Contact forces on a line: energy bounds for AAB, AAC and AABC with masses 3 : 2 : 1

Particles on a continuous line, at zero total momentum, have H = Σpᵢ²/2mᵢ − Σgᵢⱼ δ(xᵢ − xⱼ), with ħ = 1, masses m_A = 3, m_B = 2 and m_C = 1, and couplings g_AA = 0, g_AB = 4, g_AC = 1 and g_BC = 3. Like particles are bosons. Bound the bottom E of the spectrum of AAB, AAC and AABC, and test its stability.

Bounds given as decimals are rounded outwards (lower ones down, upper ones up), and decimal values of ε down. Percentages come from the printed numbers.

Pairs. If the kinetic energy is shared out as Σaᵢⱼpᵢⱼ², with pᵢⱼ conjugate to xᵢ − xⱼ, each attractive pair contributes at least −g²/4a. With μ the reduced mass, the naive a = 1/[2μ(N − 1)], for N particles, drops the pairs' overall motion, and Hall and Post's a = (mᵢ + mⱼ)/(2μΣm) does not. Their optimized version also mixes spectators' momenta into each pᵢⱼ (particles are numbered alphabetically). Percentages are gaps to the best upper bound, relative to its size.
For AAB, the attractive pairs AB get a = 5/24 and E ≥ 2 × (−96/5) = −192/5 (88%), or a = 25/96 and E ≥ 2 × (−384/25) = −768/25 (51%). With p₁₃ = (p₁ − p₃)/2 − (33/199)p₂, the shares can be a = 0.3745, rounded down, and E ≥ −21.37 (4.9%).
For AAC, the attractive pairs AC get a = 1/3 and E ≥ 2 × (−3/4) = −3/2 (79%), or a = 8/21 and E ≥ 2 × (−21/32) = −21/16 (56%). With p₁₃ = (p₁ − p₃)/2 − (3/62)p₂, the shares can be a = 0.55366, rounded down, and E ≥ −0.9031 (7.6%).
For AABC, the attractive pairs AB, AC and BC get a = (5/36, 2/9, 1/4) and E ≥ 2 × (−144/5) + 2 × (−9/8) − 9 = −1377/20 (144%), or a = (25/108, 8/27, 1/4) and E ≥ 2 × (−432/25) + 2 × (−27/32) − 9 ≥ −45.25 (61%). With p₁₃ = (p₁ − p₃)/2 − (13/79)p₂ − (13/158)p₄, p₁₄ = (p₁ − p₄)/2 + (23/88)p₂ + (16/55)p₃ and p₃₄ = (p₃ − p₄)/2 + (47/138)(p₁ + p₂), the shares can be a = (0.3585, 0.1453, 0.4429), rounded down, and E ≥ −30.84 (9.5%).

Orderings. Cut space into the orderings of the particles, and split each contact's g into shares y and y′ for the two orderings that meet there. In one ordering, give the particles numbers u that step up by y from left to right. Completing the squares |∂ᵢΨ + 2mᵢuᵢΨ|², with Σmu shifted to 0, absorbs those shares and leaves the energy ε = −2[Σmu² − (Σmu)²/Σm], so E ≥ min ε. One choice is y = g/2. Another is Barta's, 2mᵢuᵢ = −∂ᵢ ln ψ for ψ = exp(−Σκᵢⱼ|xᵢ − xⱼ|) with κ = μg, and then ε is ψ's local energy. Mirror images are counted together.
For AAB, κ = 0 (AA) and 24/5 (AB).
ordering | ε for y = g/2 | 2mu from ψ | its ε
AAB | −12 | −24/5, −24/5, 48/5 | −768/25
ABA | −48 | −24/5, 0, 24/5 | −192/25
Halving is limited by ABA, where u = (0, 2, 4) and E ≥ −2[56 − 16²/8] = −48 (136%). Barta's choice is limited by AAB, and gives E ≥ −768/25 (51%).
For AAC, κ = 0 (AA) and 3/4 (AC).
ordering | ε for y = g/2 | 2mu from ψ | its ε
AAC | −3/7 | −3/4, −3/4, 3/2 | −21/16
ACA | −3 | −3/4, 0, 3/4 | −3/16
Halving is limited by ACA, where u = (0, 1/2, 1) and E ≥ −2[13/4 − (7/2)²/7] = −3 (257%). Barta's choice is limited by AAC, and gives E ≥ −21/16 (56%).
For AABC, κ = 0 (AA), 24/5 (AB), 3/4 (AC) and 2 (BC).
ordering | ε for y = g/2 | 2mu from ψ | its ε
AABC | −28 | −111/20, −111/20, 38/5, 7/2 | −30.84
AACB | −12 | −111/20, −111/20, −1/2, 58/5 | −44.04
ABAC | −532/9 | −111/20, −2, 81/20, 7/2 | −15.00
ABCA | −52 | −111/20, −2, 2, 111/20 | −13.27
ACAB | −202/9 | −111/20, −2, −81/20, 58/5 | −43.51
BAAC | −124/9 | −58/5, 81/20, 81/20, 7/2 | −45.24
Halving is limited by ABAC, where u = (0, 2, 4, 9/2) and E ≥ −2[305/4 − (41/2)²/9] = −532/9 (110%). Barta's choice is limited by BAAC, and gives E ≥ −45.24 (61%).

Best shares. Maximizing min ε, with y + y′ ≥ g at each contact, is a convex problem, whose solution is rounded here. The last column compares its multipliers with the orderings' probabilities in the best one-term trial state, each rounded so that they add up to 1. For AAB:
ordering | y | ε | probability
AAB | 0, 2.67 | −21.39 | 0.667 / 0.573
ABA | 1.33, 1.33 | −21.23 | 0.333 / 0.427
So E ≥ −21.39, and with six decimals in y, E ≥ −21.34 (4.7%, 0.05 s).
For AAC:
ordering | y | ε | probability
AAC | 0, 0.73 | −0.9136 | 0.726 / 0.629
ACA | 0.27, 0.27 | −0.8748 | 0.274 / 0.371
So E ≥ −0.9136, and with six decimals in y, E ≥ −0.9029 (7.5%, 0.01 s).
For AABC:
ordering | y | ε | probability
AABC | 0, 2.57, 0.36 | −29.12 | 0.222 / 0.213
AACB | 0, 0.47, 2.64 | −29.19 | 0.096 / 0.079
ABAC | 1.15, 1.43, 0.92 | −28.99 | 0.229 / 0.273
ABCA | 1.34, 1.5, 0.08 | −29.16 | 0.114 / 0.146
ACAB | 0.07, 0.53, 2.66 | −29.04 | 0.116 / 0.101
BAAC | 2.85, 0, 0.93 | −29.17 | 0.223 / 0.188
So E ≥ −29.19, and with six decimals in y, E ≥ −29.10 (3.3%, 0.03 s).

Upper bounds. The state exp(−Σ c × gap between neighbours) is continuous if each rate c depends only on the two groups that the gap separates, and an ordering then has weight Π1/c, as does its mirror image.
For AAB, ψ has c = 24/5 (A|AB) and 48/5 (B|AA), and the weighted mean of its ε gives E ≤ −96/5. Rates (5.9, 8.8) give −20.15, and a sum of six such terms gives −20.38 (0.3 s).
For AAC, ψ has c = 3/4 (A|AC) and 3/2 (C|AA), and the weighted mean of its ε gives E ≤ −3/4. Rates (1.1, 1.3) give −0.8223, and a sum of six such terms gives −0.8397 (0.3 s).
For AABC, ψ has c = 111/20 (A|ABC), 58/5 (B|AAC), 7/2 (C|AAB), 111/10 (AA|BC) and 151/20 (AB|AC), and the weighted mean of its unrounded ε gives E ≤ −26.73. Rates (6.9, 10, 3.7, 11, 8.6) give −27.82, and a sum of six such terms gives −28.16 (2.4 s).

Result. The same method bounds the fragments, whose energies are the break-up thresholds. For AAB, −21.34 ≤ E ≤ −20.38. The thresholds obey E(AB) ≥ −48/5 and E(AA) ≥ 0, so AAB is stable by at least 10. For AAC, −0.9029 ≤ E ≤ −0.8397. The thresholds obey E(AC) ≥ −3/8 and E(AA) ≥ 0, so AAC is stable by at least 0.46. For AABC, −29.10 ≤ E ≤ −28.16. The thresholds obey E(AAB) ≥ −21.34, E(ABC) ≥ −14.95, E(AC) + E(AB) ≥ −9.98 and E(BC) + E(AA) ≥ −3.00, and the rest are no lower than the last, so AABC is stable by at least 6.8.